The spatial extent of [CH₂CHCHCHCHCHCHCH₂]⁺ from energy bounds alone

C₈H₁₀⁺ is the planar all-trans zigzag CH₂–CH–CH–CH–CH–CH–CH–CH₂, numbered 1 to 8 in that order. Its chain bonds lie in the yz plane at ±30° to +y, with the even atoms towards +z, and all its angles are 120°. Its bonds, and their symmetric copies, are C1–C2 = 1.37, C2–C3 = 1.42, C3–C4 = 1.40, C4–C5 = 1.41 and C–H = 1.09 Å. Ĥ is the Coulomb Hamiltonian of 7 π electrons (50 more are frozen) in 8 orbitals: π₁² π₂² π₃² π₄¹ of Hartree–Fock (ROHF) in cc-pVDZ, and the 4 virtual π combinations closest to the STO-3G space. Its rounded integrals define a finite-basis problem, not the continuum one. Energies are in mEh, with totals counted from E(ROHF) = −308.479 Eh. The spin-averaged Fock levels are π₁ −642 (23% each on C4 and C5), π₂ −586 (24% each on C2 and C7), π₃ −511 (18% each on C2 and C7), π₄ −319 (22% each on C3 and C6), π₅ −31 (21% each on C3 and C6), π₆ 96 (20% each on C1 and C8), π₇ 191 (22% each on C2 and C7) and π₈ 243 (19% each on C4 and C5). Percentages are uncertified weights of orbitals on atoms and, below, of vectors in excitations i → a of the ROHF determinant (only the largest are listed).

ψ is the lowest of 1176 ²Bg states (in C₂h), and A is the spatial extent, Σr² over the 7 active electrons, about the centre of nuclear charge (in a₀²). Operators are projected on these states. Enclose ⟨A⟩ in ψ from the concavity of the lowest energy of Ĥ + λA, using a sharp floor under the second level and these trial states, found anew at each λ in fixed orbitals: configuration interaction truncated by excitation rank. Bounds are rounded outwards. Widths are taken from the printed bounds; other table entries, intermediate steps and diagnostics use unrounded values.

As exceptions, the worked example's bounds on ⟨A⟩, its δ, each λ* and ratios quoted in the text come from the printed numbers. The Ritz bound U is rounded up, and Temple's L down.

Shell by shell, ROHF gives 2×17.432 (π₁) + 2×39.606 (π₂) + 2×36.929 (π₃) + 26.838 (π₄) ≈ 214.77. A's spectrum lies between A₋ = 65 and A₊ = 382. With ψ as a trial state, the lowest ²Bg level of Ĥ + λ(A − 215) obeys E₀(λ) ≤ E₀(0) + λ(⟨A⟩ − 215). So ⟨A⟩ is enclosed by a Ritz bound U ≥ E₀(0) and Temple's L = E − σ²/(β − E) ≤ E₀(±λ), where E and σ are a trial state's mean energy and spread. β is the second level (at λ = 0, 61% π₂ → π₄) rounded down, and is proved by an untimed Cholesky factorization after lifting the lowest state. λ is in mEh per a₀².

CISDT (492 functions) has U = −76.8. At λ = 2, L = −83.64 − 61.258²/(56 + 83.64) ≈ −110.6, so ⟨A⟩ ≥ 215 + (−110.6 + 76.8)/2 ≈ 198. At λ = −5, L = −163.17 − 67.506²/(−8 + 163.17) ≈ −192.6, so ⟨A⟩ ≤ 215 + (−76.8 + 192.6)/5 ≈ 239.
λ | E | σ | β | L | ⟨A⟩
−10 | −366.8 | 63.6 | −173 | −387.7 | ≤ 247
−5 | −163.2 | 67.5 | −8 | −192.6 | ≤ 239
−2 | −95.6 | 69.2 | 47 | −129.3 | ≤ 242
−1 | −83.3 | 68.2 | 56 | −116.8 | ≤ 255
0 | −76.9 | 66.4 | 61 | −108.9 | –
0.5 | −76.0 | 65.3 | 62 | −106.9 | ≥ 154
1 | −76.8 | 64.0 | 61 | −106.6 | ≥ 185
2 | −83.6 | 61.3 | 56 | −110.6 | ≥ 198
5 | −147.4 | 54.5 | 5 | −166.9 | ≥ 196
10 | −388.1 | 71.4 | −221 | −418.7 | ≥ 180

Summed over excited states, the uncertified curvature −E₀″(0) is χ = 2×7.29²/141 (61% π₂ → π₄) + 2×7.70²/227 (36% π₄ → π₆) + 2×21.6²/270 (62% π₃ → π₅) + 2×14.7²/420 (25% π₃ → π₅) + … ≈ 6.36. If the uncertainty δ = U − L(0) = 32.1 and χ stayed constant, ±λ would give a width of 2δ/λ + χλ, which is least, 40, at λ* = √(64.2/6.36) ≈ 3.2. Of the actual 41, rounding aside, about 51% comes from curvature, 44% from the errors of L and the rest from the error of U. Upper bounds E cannot replace L: doing so at λ = ±0.05 would claim [218.176, 218.496], and miss the true 218.564.

For each trial space, trying round λ in a range set by λ*, the excitation gap and A's spread, and with the width in units of 3.79, the distance from ROHF's 214.77 to the uncertified true 218.56:
trial | dimension | ms each | δ | λ* | best λ tried | lower | upper | width
ROHF | 1 | <0.1 | 950 | 17 | ±2 | A₋ | A₊ | 84
CIS | 16 | 0.2 | 670 | 15 | 5, −10 | 110 | 326 | 57
CISD | 140 | 0.6 | 54 | 4.1 | ±5 | 185 | 253 | 18
CISDT | 492 | 7 | 32 | 3.2 | 2, −5 | 198 | 239 | 11
CISDTQ | 919 | 48 | 1.6 | 0.71 | 0.5, −1 | 213.8 | 223.6 | 2.6
CISDTQ5 | 1132 | 98 | 0.50 | 0.40 | ±0.5 | 216.0 | 221.2 | 1.4
CISDTQ56 | 1174 | 110 | 0.00075 | 0.015 | ±0.02 | 218.46 | 218.67 | 0.055

From CISDT to CISDTQ56, δ shrinks 43000-fold and the width 200-fold. The ROHF value, 214.772, is first excluded by CISDTQ5, and CISDTQ56 proves that correlation in this space raises ⟨A⟩ by 3.68 to 3.90 a₀². Of the uncertified shift, 3.79, changes of occupation (chiefly π₁ −0.044, π₂ −0.062, π₃ −0.083, π₅ +0.072 and π₆ +0.061) supply 0.19. The other 3.60 is off-diagonal, A_pq times the density matrix, with its largest terms from π₄–π₆ (2×16.4×0.0778 ≈ 2.6), π₂–π₄ (2×17.7×(−0.0453) ≈ −1.6) and π₃–π₅ (2×17.5×0.0354 ≈ 1.2).

Varying C1–C2, with new orbitals but λ kept near its best value above, CISDTQ56 gives:
C1–C2 | ROHF value | β − U | δ | λ | lower | upper
1.20 Å | 212.23 | 174 | 0.00025 | ±0.01 | 214.340 | 214.437
1.37 Å | 214.77 | 141 | 0.00075 | ±0.02 | 218.46 | 218.67
1.50 Å | 215.94 | 126 | 0.0012 | ±0.02 | 221.78 | 222.07
1.60 Å | 216.77 | 120 | 0.0014 | ±0.02 | 224.79 | 225.11

So ⟨A⟩ rises at each step from 1.20 Å to 1.60 Å.